Weighted clusters for the transverse-field Ising antiferromagnet on a partly triangle-decorated square-octagon lattice, J = (1, 1, 1), h = 1

Spins 1/2 with Pauli matrices X, Y, Z sit on the infinite square-octagon lattice with an extra site joined to both ends of each bond of one kind. Its 2D cell has six sites (A1 to A4, B1, B2), and A4(−1,0) is A4 shifted by (−1,0) cells. Each cell's ten bonds form three symmetry classes:
class 1, J₁ = 1: A1–A3, A1–A4(−1,0), A2–A3(0,−1), A2–A4(−1,−1) (original bonds, making squares)
class 2, J₂ = 1: A1–A2, A3–A4 (original bonds, making dimers)
class 3, J₃ = 1: A1–B1, A2–B1, A3–B2, A4–B2 (making three-site paths)
H = Σ J ZᵢZⱼ − h Σ Xᵢ counts each bond once, with h = 1. Bound the ground-state energy per site, e.

Bounds are rounded outwards (lower ones down, upper ones up). Gaps and percentages come from the printed numbers.

Let z₁, z₂, z₃ be the means of ⟨ZZ⟩ over each class and x(A), x(B) those of ⟨X⟩ over each letter's sites. Then e = (2/3)z₁ + (1/3)z₂ + (2/3)z₃ − (2/3)x(A) − (1/3)x(B). A site's X term anticommutes with its half of its bonds, of norm 2 at an A site and 1 at a B site. Their squares add, so e ≥ −(2/3)√(1² + 2²) − (1/3)√(1² + 1²) ≥ −1.9622.

Any state bounds e from above. These repeat a unit along the given cell vectors, perhaps with commuting or disjoint gates on top, so that interval arithmetic can evaluate them on the infinite lattice.
optimized unit | repeated by | e ≤
twelve unentangled spins | (1,1) (1,−1) | −1.4444
twelve spins with 20 commuting gates exp(−iθSᶻSᶻ), one a bond, in local axes | (1,1) (1,−1) | −1.4563
two 12-site clusters | (2,−2) (1,1) | −1.4559
two 12-site clusters joined by three 4-site gates | (2,−2) (1,1) | −1.4571

For Anderson's cluster bound, spread one cell's total couplings, 4 for z₁, 2 for z₂, 4 for z₃, −4 for x(A) and −2 for x(B), over the matching terms in a cluster, to make an operator W. Averaged over its symmetry copies, ⟨W⟩ = 6e in the ground state, so e ≥ λ/6 for its lowest eigenvalue λ. The weights can be tuned, and other terms added with weights that cancel over equivalent places, since neither changes that average. These are five of 35 clusters tried with tuned weights, each the best trade-off of bound and simplicity in its size range, except III, picked as a weaker contrast:
I, A1 with its four neighbours and one further site: A1, A2, B1, A3, A4(−1,0), A2(0,1)
II, B1 with its two neighbours and four further sites: B1, A1, A2, A3, A3(0,−1), A4(−1,0), A4(−1,−1)
III, a class-3 bond with two of its three neighbours and four further sites: A1, B1, A3, A4(−1,0), A2(0,1), B1(0,1), A4, A3(−1,0)
IV, B1 with its two neighbours and eight further sites: B1, A1, A2, A3, A3(0,−1), A4(−1,0), A4(−1,−1), A1(0,−1), A2(0,1), A1(0,1), A2(0,−1)
V, a triangle with its four neighbours and six further sites: A1, A2, B1, A3(0,−1), A3, A4(−1,−1), A4(−1,0), A1(0,−1), A2(0,1), B2(−1,−1), A3(−1,−1), B2(−1,0), A3(−1,0)

The table has certified lower bounds on e, with the number of free weights in brackets. The gap is from a row's best bound to the best trial state's energy, relative to that energy's magnitude, 1.4571.
cluster | sites | bonds by class | equal weights | tuned weights | added pair terms | added three-site terms | gap | seconds
I | 6 | 4+1+2 | −1.4902 | −1.4723 (5) | −1.4659 (12) | −1.4656 (26) | 0.58% | 0.2
II | 7 | 4+1+2 | −1.5039 | −1.4674 (1) | none free | none free | 0.71% | 0.3
III | 8 | 4+2+2 | −1.8623 | −1.8360 (2) | −1.8352 (5) | −1.8352 (10) | 26% | 0.3
IV | 11 | 8+3+2 | −1.6466 | −1.4639 (5) | −1.4593 (18) | −1.4586 (65) | 0.10% | 10
V | 13 | 8+3+6 | −1.4896 | −1.4616 (11) | −1.4580 (65) | not run | 0.062% | 30
On V, tuned weights close 86% of the gap from −1.4896 and added pair terms 11%. The 6 sites of I beat the 8 of III by 0.3696.

Number the sites of II from 1 to 7. Each row's terms share its weight evenly.
for | terms | equal weight | mean in a ground state of that W | tuned weight
z₁ | 2–4, 2–6, 3–5, 3–7 | 4 | −0.766 | 4
z₂ | 2–3 | 2 | −0.856 | 2
z₃ | 1–2, 1–3 | 4 | −0.053 | 4
x(A) | 2, 3 | −4/3 | 0.320 | −2.7
x(A) | 4, 5, 6, 7 | −8/3 | 0.622 | −1.3
x(B) | 1 | −2 | 0.976 | −2
Equal weights let x(A) be 0.320 on site 2 but 0.622 on the equivalent site 4. Tuning gives these two terms the weights −1.4 and −0.33, and both means become 0.436 in a mixture of the tuned W's lowest states. With these rounded weights, interval Cholesky factorization proves W ≥ −8.8045, so e ≥ −1.4675. The table's −1.4674 comes from a separate certificate, with the weights tuned to seven decimals.

The best lower bound is the table's entry for V with added pair terms, whose certificate isn't printed. So −1.4580 ≤ e ≤ −1.4571. Diagonalizing 12 sites with periods (1,1) (1,−1) gives an uncertified −1.4583, which the lower bound rules out for the infinite lattice.

Retuning cluster IV, without added terms, at other values of h gives these bounds, beside some of its uncertified means:
h | e ≥ | x(A) | x(B)
0.25 | −1.0916 | 0.10 | 1.00
0.5 | −1.1992 | 0.20 | 0.99
0.75 | −1.3231 | 0.30 | 0.99
1.25 | −1.6238 | 0.54 | 0.96
1.5 | −1.8052 | 0.67 | 0.95
2 | −2.2203 | 0.84 | 0.96
Used as a trial state at another h, the original ground state has energy e + (−(2/3)x(A) − (1/3)x(B))(h − 1), which can't be below that row's bound. Since e ≤ −1.4571, h = 1.25 gives (2/3)x(A) + (1/3)x(B) ≤ (−1.6238 + 1.4571)/(−0.25) ≤ 0.667 and h = 0.75 gives (2/3)x(A) + (1/3)x(B) ≥ (−1.3231 + 1.4571)/0.25 ≥ 0.536.